Order of two Bloch levels at k = (1/2, 0, −1/2) in a monoclinic lattice with space group P2₁/m

A particle in the infinite continuum has H = −∇² + V, with

V = −0.4 C₁ + 0.2 C₂ + 0.2 C₃
C₁ = sin x sin y
C₂ = cos z
C₃ = cos(x + z)

The coordinates are the phases bᵢ·r of the cell's reciprocal basis, so ∇² = ∂x² + 0.5∂x∂z + 0.75∂y² + 2∂z², with energies in units of ħ²b₁²/2m. Reciprocal vectors G = (h, j, l) have integer entries, and |G|² = h² + 0.5hl + 0.75j² + 2l².

At Bloch vector k = (1/2, 0, −1/2), sector A is even under (x, y, z) → (−x, −y, −z) and (x, −y + π, z). Sector B is even under (x, −y + π, z), and odd under (−x, −y, −z). Bound their lowest levels, E_A and E_B, and Δ = E_B − E_A.

Bounds are rounded outwards (lower ones down, upper ones up). Percentages, and bounds on Δ for this V, come from the printed numbers.

Term by term V ≥ −(0.4×1 + 0.2×1 + 0.2×1) = −0.8, and subdividing the cell proves V ≥ v = −0.705.

Sector A has symmetrized waves of kinetic energy 0.625, 0.875, 1.375, …, of which ten are needed.

function | kinetic energy t | mean square
f₁ = cos(x/2 − z/2) | 0.625 | 1/2
f₂ = cos(x/2 + z/2) | 0.875 | 1/2
f₃ = sin(x/2 − z/2) sin y | 1.375 | 1/4
f₄ = sin(x/2 + z/2) sin y | 1.625 | 1/4
f₅ = sin(3x/2 − z/2) sin y | 3.125 | 1/4
f₆ = cos(3x/2 + z/2) | 3.125 | 1/2
f₇ = sin(3x/2 + z/2) sin y | 3.875 | 1/4
f₈ = cos(x/2 − 3z/2) | 4.375 | 1/2
f₉ = cos(x/2 + 3z/2) | 5.125 | 1/2
f₁₀ = cos(3x/2 + 3z/2) | 7.875 | 1/2

C₁f₁ = (1/2) f₄ + (1/2) f₅
C₂f₁ = (1/2) f₂ + (1/2) f₈
C₃f₁ = (1/2) f₆ + (1/2) f₉
Vf₁ = 0.1 f₂ − 0.2 f₄ − 0.2 f₅ + 0.1 f₆ + 0.1 f₈ + 0.1 f₉
C₁f₂ = (1/2) f₃ + (1/2) f₇
C₂f₂ = (1/2) f₁ + (1/2) f₉
C₃f₂ = (1/2) f₂ + (1/2) f₁₀
Vf₂ = 0.1 f₁ + 0.1 f₂ − 0.2 f₃ − 0.2 f₇ + 0.1 f₉ + 0.1 f₁₀

So f₁ has energy θ = 0.625, and squared couplings (after normalization) w₂ = 0.1² = 0.01, w₄ = 0.2²/2 = 0.02, w₅ = 0.2²/2 = 0.02, w₆ = 0.1² = 0.01, w₈ = 0.1² = 0.01 and w₉ = 0.1² = 0.01. Orthogonal to f₁ and f₂, H ≥ t + v ≥ 1.375 − 0.705 = 0.67. So E = 0.522 is a lower bound if the Schur complement of H − E on f₁ and f₂ is nonnegative. Each other function lowers that by at most the product of its couplings over t + v − E, which leaves 1/2 × [[a, b], [b, c]], with
a = 0.103 − 0.02/0.398 − 0.03/1.898 − 0.01/3.148 − 0.01/3.898 ≥ 0.0312
c = 0.453 − 0.02/0.148 − 0.02/2.648 − 0.01/3.898 − 0.01/6.648 ≥ 0.3062
|b| = |0.1 − 0.01/3.898| ≤ 0.0975
As a > 0 and ac ≥ b², E_A ≥ 0.522. From above, f₁ + u f₂ has energy (0.625 + 0.2 u + 0.975 u²)/(1 + u²), and u = −0.27 gives E_A ≤ 0.599.

Sector B starts at t = 0.625, 0.875, 1.375, …, of which ten are needed.

function | t | mean square
g₁ = sin(x/2 − z/2) | 0.625 | 1/2
g₂ = sin(x/2 + z/2) | 0.875 | 1/2
g₃ = cos(x/2 − z/2) sin y | 1.375 | 1/4
g₄ = cos(x/2 + z/2) sin y | 1.625 | 1/4
g₅ = cos(3x/2 − z/2) sin y | 3.125 | 1/4
g₆ = sin(3x/2 + z/2) | 3.125 | 1/2
g₇ = cos(3x/2 + z/2) sin y | 3.875 | 1/4
g₈ = sin(x/2 − 3z/2) | 4.375 | 1/2
g₉ = sin(x/2 + 3z/2) | 5.125 | 1/2
g₁₀ = sin(3x/2 + 3z/2) | 7.875 | 1/2

C₁g₁ = (1/2) g₄ − (1/2) g₅
C₂g₁ = (1/2) g₂ + (1/2) g₈
C₃g₁ = (1/2) g₆ − (1/2) g₉
Vg₁ = 0.1 g₂ − 0.2 g₄ + 0.2 g₅ + 0.1 g₆ + 0.1 g₈ − 0.1 g₉
C₁g₂ = (1/2) g₃ − (1/2) g₇
C₂g₂ = (1/2) g₁ + (1/2) g₉
C₃g₂ = −(1/2) g₂ + (1/2) g₁₀
Vg₂ = 0.1 g₁ − 0.1 g₂ − 0.2 g₃ + 0.2 g₇ + 0.1 g₉ + 0.1 g₁₀

Here θ = 0.625, and w₂ = 0.1² = 0.01, w₄ = 0.2²/2 = 0.02, w₅ = 0.2²/2 = 0.02, w₆ = 0.1² = 0.01, w₈ = 0.1² = 0.01 and w₉ = 0.1² = 0.01. Keeping g₁ and g₂, with E = 0.491 below 1.375 − 0.705:
a = 0.134 − 0.02/0.429 − 0.03/1.929 − 0.01/3.179 − 0.01/3.929 ≥ 0.0661
c = 0.284 − 0.02/0.179 − 0.02/2.679 − 0.01/3.929 − 0.01/6.679 ≥ 0.1607
|b| = |0.1 + 0.01/3.929| ≤ 0.1026
As a > 0 and ac ≥ b², E_B ≥ 0.491. From above, g₁ + u g₂ has energy (0.625 + 0.2 u + 0.775 u²)/(1 + u²), and u = −0.5 gives E_B ≤ 0.575.

So far −0.108 ≤ Δ ≤ 0.053, which leaves the order open. Now let P project on a sector's n functions of least kinetic energy, listed above or not. Ritz's upper bound ignores the rest. Schur's lower bound keeps the couplings to them, but lowers V to −0.705 among them. Aronszajn's lowers W = V + 0.705 ≥ 0 to WP(PWP)⁻¹PW, and also bounds the second level, which Temple's inequality needs.

sector | n | Ritz (upper) | Schur | Aronszajn | Temple | (upper − best lower)/splitting | time
A | 1 | 0.63 | 0.14 | 0.16 | no bound | 2294% | 3 ms
A | 3 | 0.597 | 0.525 | 0.532 | 0.412 | 317% | 4 ms
A | 7 | 0.5630 | 0.5577 | 0.5578 | 0.5161 | 25% | 6 ms
A | 16 | 0.55887 | 0.55858 | 0.55858 | 0.55420 | 1.4% | 4 ms
A | 36 | 0.5586134 | 0.5586088 | 0.5586088 | 0.5584759 | 0.022% | 7 ms
A | 80 | 0.55860909 | 0.55860906 | 0.55860906 | 0.55860827 | 0.00015% | 16 ms
B | 1 | 0.63 | 0.14 | 0.16 | no bound | 2294% | 5 ms
B | 3 | 0.570 | 0.503 | 0.511 | 0.202 | 288% | 4 ms
B | 7 | 0.5465 | 0.5364 | 0.5368 | 0.4004 | 47% | 5 ms
B | 16 | 0.53854 | 0.53807 | 0.53808 | 0.52621 | 2.2% | 6 ms
B | 36 | 0.5381240 | 0.5381188 | 0.5381189 | 0.5378630 | 0.025% | 7 ms
B | 80 | 0.53811917 | 0.53811913 | 0.53811913 | 0.53811682 | 0.00020% | 17 ms

Hence −0.02048996 ≤ Δ ≤ −0.02048989, and B is lower. Among all the levels at this k (uncertified), E_A is band 2 and E_B is band 1.

First-order perturbation theory gives Δ = 0, missing the splitting. Second order gives 0.625 − 0.01/0.25 − 0.02/1 − 0.03/2.5 − 0.01/3.75 − 0.01/4.5 ≈ 0.5481 for A, which is provably too low, by about 51% of |Δ|. For B it gives 0.625 − 0.01/0.25 − 0.02/1 − 0.03/2.5 − 0.01/3.75 − 0.01/4.5 ≈ 0.5481, which is provably too high, by about 49% of |Δ|.

With λV in place of V, second order predicts Δ ≈ 0 at every λ.

λ | certified Δ
−1 | [0.0204, 0.0205]
0.25 | [−0.000435, −0.000434]
0.5 | [−0.00329, −0.00328]
1 | [−0.0205, −0.0204]
2 | [−0.0735, −0.0734]
4 | [−0.116, −0.115]